The second electron miniband of an InAs/InP superlattice with three layers in 10.5 nm

At zero in-plane momentum, an electron's envelope u(z) has H = −(d/dz) p (d/dz) + V, with p = (38.1/m) meV nm² for a relative mass m. These model layers repeat without end:

layer | material | d (nm) | V (meV) | m
1 | InP | 2.5 | 600 | 0.08
2 | InAs | 4 | 0 | 0.023
3 | InAs0.5P0.5 | 4 | 300 | 0.05

Enclose miniband 2 for all Bloch vectors, in meV.

All bounds are rounded outwards (lower ones down, upper ones up). Widths, gaps and percentages come from the printed bounds.

A free (Neumann) cut lets u jump, so it can only lower the levels. A hard (Dirichlet) one forces u = 0, and can only raise them. Neither leaves any dependence on the Bloch vector. Cutting all three interfaces leaves boxes with levels V + p(jπ/d)², from j = 0 if free and j = 1 if hard. Here p ≈ 476.25, 1656.5, 762.00 and pπ²/d² ≈ 752.06, 1021.8, 470.04. Rounded outwards, the free levels start 0, 300, 600 and the hard ones 771, 1022, 1353.

Each level is certified by a count. A layer's solution with end values u and w gives ⟨H − E⟩ = a(u² + w²) − 2buw, where q = √(|E − V|/p), a = pq cot qd and b = pq/sin qd (hyperbolic if E < V). Adding these forms gives an exact Schur complement, a cyclic matrix in which neighbouring interfaces couple by −b (the last by +b if u is antiperiodic). So the levels below E number Σ ⌊qd/π⌋, over layers with E > V, plus that matrix's negative pivots (Wittrick–Williams).

By Floquet theory the bottom of miniband 2 is the second antiperiodic level. At E = 467.2, with p and q unrounded in the later columns:

layer | E − V | q | qd | a | b
1 | −132.8 | 0.5281 | 1.320 | 290.13 | 144.66
2 | 467.2 | 0.5311 | 2.124 | −543.60 | 1034.13
3 | 167.2 | 0.4684 | 1.874 | −111.55 | 373.97

From the interface before layer 1, the diagonal is 178.58, −253.47, −655.15 and the corner entry 373.97. These rounded entries have pivots 179, −371, 4.1, of the same signs as the exact ones, so the count is 0 + 1 = 1 and the bottom is above 467.2.

The top of miniband 2 is the second periodic level. At E = 526.7:

layer | E − V | q | qd | a | b
1 | −73.3 | 0.3923 | 0.981 | 247.99 | 163.07
2 | 526.7 | 0.5639 | 2.256 | −762.64 | 1205.87
3 | 226.7 | 0.5454 | 2.182 | −291.09 | 507.42

From the interface before layer 1, the diagonal is −43.10, −514.65, −1053.73 and the corner entry −507.42. These rounded entries have pivots −43.1, 102, −61.3, of the same signs as the exact ones, so the count is 0 + 2 = 2 and the top is below 526.7.

Bisecting on the same count gives the levels for each choice of cut:

cut at | bottom ≥ | top ≤ | excess over the last row's width | time
every interface | 300 | 1022 | 1115% | –
middle of layer 1 only | 459.8 | 532.6 | 23% | 58 ms on average
middle of layer 2 only | 187 | 764 | 871% | –
middle of layer 3 only | 419 | 734 | 430% | –
no cut | 467.25 | 526.65 | – | 34 ms

The free cut in layer 1 loses about 7.5 at the bottom. Adding γu² just after it and subtracting γu² just before it changes nothing in the uncut crystal, but makes the bound 465.34 at γ = −66, 467.25 at γ = −130 and 457.00 at γ = −260 meV nm. These γ are chosen from the uncut crystal's edge state, as about half, once and twice its p(du/dz)/u ≈ −132 there.

With no cut, the bottom is also at most 467.26 and the top at least 526.64, so the width lies in [59.38, 59.40]. Miniband 1 ends in [169.66, 169.67], so the gap below lies in [297.58, 297.60]. Miniband 3 starts in [763.47, 763.48], so the gap above lies in [236.82, 236.84].